The hyperfine ground state of a colour centre with 11 nuclei

A spin 1/2, S₁, has H = Σ A S₁·I (model values, MHz) with 1 × ²⁹Si (I = 1/2, A = 60), 3 × ¹³C (I = 1/2, A = 24), 1 × ¹³C (I = 1/2, A = 10) and 6 × ¹³C (I = 1/2, A = −2). Bound the lowest energy E₀.

Bounds are rounded outwards (lower ones down, upper ones up), term by term in the sums for δ. Errors come from the printed bounds.

E₀ is at least the sum of the minima of H's parts, and for spins a ≤ b a dot product lies between −a(b+1) and ab. Nucleus by nucleus, E₀ ≥ −60×(1/2)×(1/2 + 1) − 3×24×(1/2)×(1/2 + 1) − 10×(1/2)×(1/2 + 1) − 6×2×(1/2)×(1/2) = −109.5.

Call the groups' total spins S₂ to S₅. A star of bonds has no sign problem, so by Perron–Frobenius the ground state has each at its largest size, K = 1/2 for S₂, 3×1/2 = 3/2 for S₃, 1/2 for S₄ and 6×1/2 = 3 for S₅. Lieb–Mattis gives its total spin, S = |1/2 + 3/2 + 1/2 − 3 − 1/2| = 1. The collinear state gives E₀ ≤ −(1/2)×(60×1/2 + 24×3/2 + 10×1/2 + 2×3) = −38.5, and group by group E₀ ≥ −60×(1/2)×(1/2 + 1) − 24×(1/2)×(3/2 + 1) − 10×(1/2)×(1/2 + 1) − 2×(1/2)×3 = −85.5.

Slice the couplings into nested layers, each with one coupling to a sum of spins S(…):
  36 S₁·S₂ ≥ −36×(1/2)×(1/2 + 1) = −27
  14 S₁·S(2,3) ≥ −14×(1/2)×(2 + 1) = −21
  10 S₁·S(2,3,4) ≥ −10×(1/2)×(5/2 + 1) = −17.5
  −2 S₁·S₅ ≥ −2×(1/2)×3 = −3
So E₀ ≥ −68.5.

The negative couplings give at least −3, and the positive ones can be treated better. For spin 1/2 and A > 0 the ground state has every group up and the central spin down, mixed with single flip-flops. Its energy is −ΣAK/2 − δ, where the secular equation reads δ = Σ A²K/(2ΣAK + 2δ − A). Here 2ΣAK = 142 and A²K = 60²×1/2 = 1800, 24²×3/2 = 864, 10²×1/2 = 50. The right side falls with δ, so upper and lower bounds alternate, starting from half the largest A:
  δ ≤ 30 gives δ ≥ 1800/142 + 864/178 + 50/192 ≥ 12.67 + 4.85 + 0.26 = 17.78
  δ ≥ 17.78 gives δ ≤ 1800/117.56 + 864/153.56 + 50/167.56 ≤ 15.32 + 5.63 + 0.3 = 21.25
  δ ≤ 21.25 gives δ ≥ 1800/124.5 + 864/160.5 + 50/174.5 ≥ 14.457 + 5.383 + 0.286 = 20.126
  δ ≥ 20.126 gives δ ≤ 1800/122.252 + 864/158.252 + 50/172.252 ≤ 14.724 + 5.46 + 0.291 = 20.475
So E₀ ≥ −3 − (142/4 + 20.475) = −58.975.

From above, couple spins of sizes a and b to c (a ⊗ b → c), step by step. In a coupled state Sᵢ acts as gᵢS(X) (projection theorem), with g = 1 at first. Joining X to Y adds the energy G times the product S(X)·S(Y), where G = Σ A gᵢgⱼ over the bonds between them:
  Align S(2,3) to 2: g = 1/4 for spin 1/2 and 3/4 for spin 3/2.
  S₄ with S₅, 1/2 ⊗ 3 → 5/2: product (8.75 − 0.75 − 12)/2 = −2, G = 0, energy 0; g scales by (0.75 − 2)/8.75 = −1/7 and 8/7.
  S₁ with S(2,3), 1/2 ⊗ 2 → 3/2: product (3.75 − 0.75 − 6)/2 = −1.5, G = 60×(1/4) + 24×(3/4) = 33, energy −49.5; g scales by (0.75 − 1.5)/3.75 = −1/5 and 6/5.
  S(1,2,3) with S(4,5), 3/2 ⊗ 5/2 → 1: product (2 − 3.75 − 8.75)/2 = −5.25, G = 10×(−1/5)×(−1/7) − 2×(−1/5)×(8/7) = 26/35, energy −3.9.
So E₀ ≤ −49.5 − 3.9 = −53.4, with S = 1.

Diagonalizing 31 states certifies −58.060 ≤ E₀ ≤ −58.059 MHz. Measured from the upper end, and relative to the 19.559 that it gains below the collinear state, the errors are 263% for nuclei, 140% for groups, 53% for layers, 4.7% for δ and 24% for the coupled state. At total Sᶻ = 1, ⟨Sᶻ⟩ ≈ 0.147 for S₁, −0.172 for S₂, −0.727 for S₃, −0.249 for S₄ and 2.000 for S₅, which add up to it apart from rounding.